A donor in a parabolic wire and a parallel magnetic field

The confinement has ω_x = 1 and ω_y = 2, and B = 0.5 lies along z. In effective atomic units and without spin, H = ½(p + A)² + ½x² + 2y² − 1/r, with A = (−(1/3)y, (1/6)x, 0). Enclose E, the lowest level with odd parity under (x, y) → (−x, −y) and even parity under z → −z, in the 3D continuum.

Bounds, including intermediate ones, are rounded outwards (lower ones down, upper ones up). Gaps and percentages come from the printed numbers.

Expanded, H = H₀ − 1/r with H₀ = ½p² + (37/72)x² + (37/18)y² + (1/6)x p_y − (1/3)y p_x. Its normal modes have Ω⁴ − 5.25Ω² + 4 = 0, or Ω = 0.96167 and 2.0797, with one quantum of 0.96167 for the odd parity, and motion along z is free. So its spectrum in the sector starts at E₀ ≈ 2.482.

By the diamagnetic inequality, 0.26(p + A)² − 1/r ≥ −0.5/0.52. The rest of H is at least 1.7256, so E ≥ 0.7640. Giving 0.14p² to the attraction puts its level n = 2 at −0.125/0.28. Then H₀ − 0.14p² has Ω⁴ − (343/90)Ω² + 2.02904 = 0, or Ω = 0.79988 and 1.7808, with one quantum of 0.79988 for the odd parity, so it's at least 2.0902. Together, E ≥ 1.6437. From above, the trial function r e^(−λr) with nℓ, m = 2p, −1 has ⟨H⟩ = 0.5λ² − 0.5λ − 0.25 + (185/24)/λ², and λ = 2.1 gives E ≤ 2.6530.

To prove E ≥ ε, show that H − ε has no negative eigenvalue. For a share t of the kinetic energy, write H − ε = [t(p² + λ²)/2 − 1/r] + W. The bracket is diagonal in the Sturmians, which are Coulomb functions with the common exponent λ and ⟨1/r⟩ = 1. Its entries are tλn − 1, with n = radial nodes + ℓ + 1, so only the first few are negative. If W ≥ 0, then W ≥ WP(PWP)⁻¹PW for any projector P (Aronszajn), and with P on a few Sturmians that leaves a finite matrix.

Now P takes all Sturmians with n ≤ N. The upper bound is Rayleigh–Ritz's in the same shells, with its own λ, and both are checked in interval arithmetic.
N | functions | λ | t | lower | upper | gap/binding | seconds, given λ
2 | 2 | 2.3 | 0.19 | 1.72 | 2.30 | 0.90 | 0.01
3 | 4 | 3 | 0.127 | 1.73 | 2.13 | 0.62 | 0.02
4 | 10 | 2.5 | 0.157 | 1.778 | 1.927 | 0.23 | 0.02
6 | 28 | 3 | 0.115 | 1.810 | 1.856 | 0.071 | 0.03
8 | 60 | 3 | 0.112 | 1.8269 | 1.8408 | 0.022 | 0.06
11 | 140 | 3 | 0.11 | 1.8342 | 1.8374 | 0.0050 | 0.08
15 | 336 | 4 | 0.069 | 1.83588 | 1.83630 | 6.5e-4 | 0.3
17 | 480 | 4 | 0.069 | 1.83607 | 1.83623 | 2.5e-4 | 0.9
With E₀ ≈ 2.482364, the binding energy obeys 0.64613 ≤ E₀ − E ≤ 0.64630, and relative gaps use its lower end. The earlier lower bounds fall short of the best upper one by 166% (diamagnetic inequality) and 30% (shared kinetic energy). For a host like InAs (mass 0.023, permittivity 15) the energy unit is 2.78 meV, so this level lies about 1.80 meV below E₀ at 0.276 T.

Keeping only the lowest angular momenta, at N = 11 and the same λ, with t searched afresh:
max ℓ | its weight in ψ at N = 17 (uncertified) | lower | upper
1 | 0.8646 | 1.755 | 2.08
3 | 0.1138 | 1.805 | 1.882
5 | 0.0176 | 1.824 | 1.848
7 | 0.0032 | 1.8321 | 1.8396

The best Ritz function's moments (uncertified), with the first trial's in brackets, are ⟨1/r⟩ ≈ 0.786 (1.05), ⟨x²⟩ ≈ 1.23 (0.680), ⟨y²⟩ ≈ 0.261 (0.680), ⟨z²⟩ ≈ 1.18 (0.340) and ⟨L_z⟩ ≈ −0.471 (−1.00).

Other levels, bounded the same way:
sector | level | lower | upper | level − E ≥ | ≤
even m, even in z | 1 | 0.37210 | 0.37212 | −1.46413 | −1.46395
even m, odd in z | 1 | 1.194 | 1.209 | −0.643 | −0.627

Varying B:
B | E₀ | binding at least | at most
0.175 | 2.498 | 0.63880 | 0.63922
0.35 | 2.491 | 0.64201 | 0.64240
0.5 | 2.482 | 0.64613 | 0.64630
0.7 | 2.470 | 0.65277 | 0.65324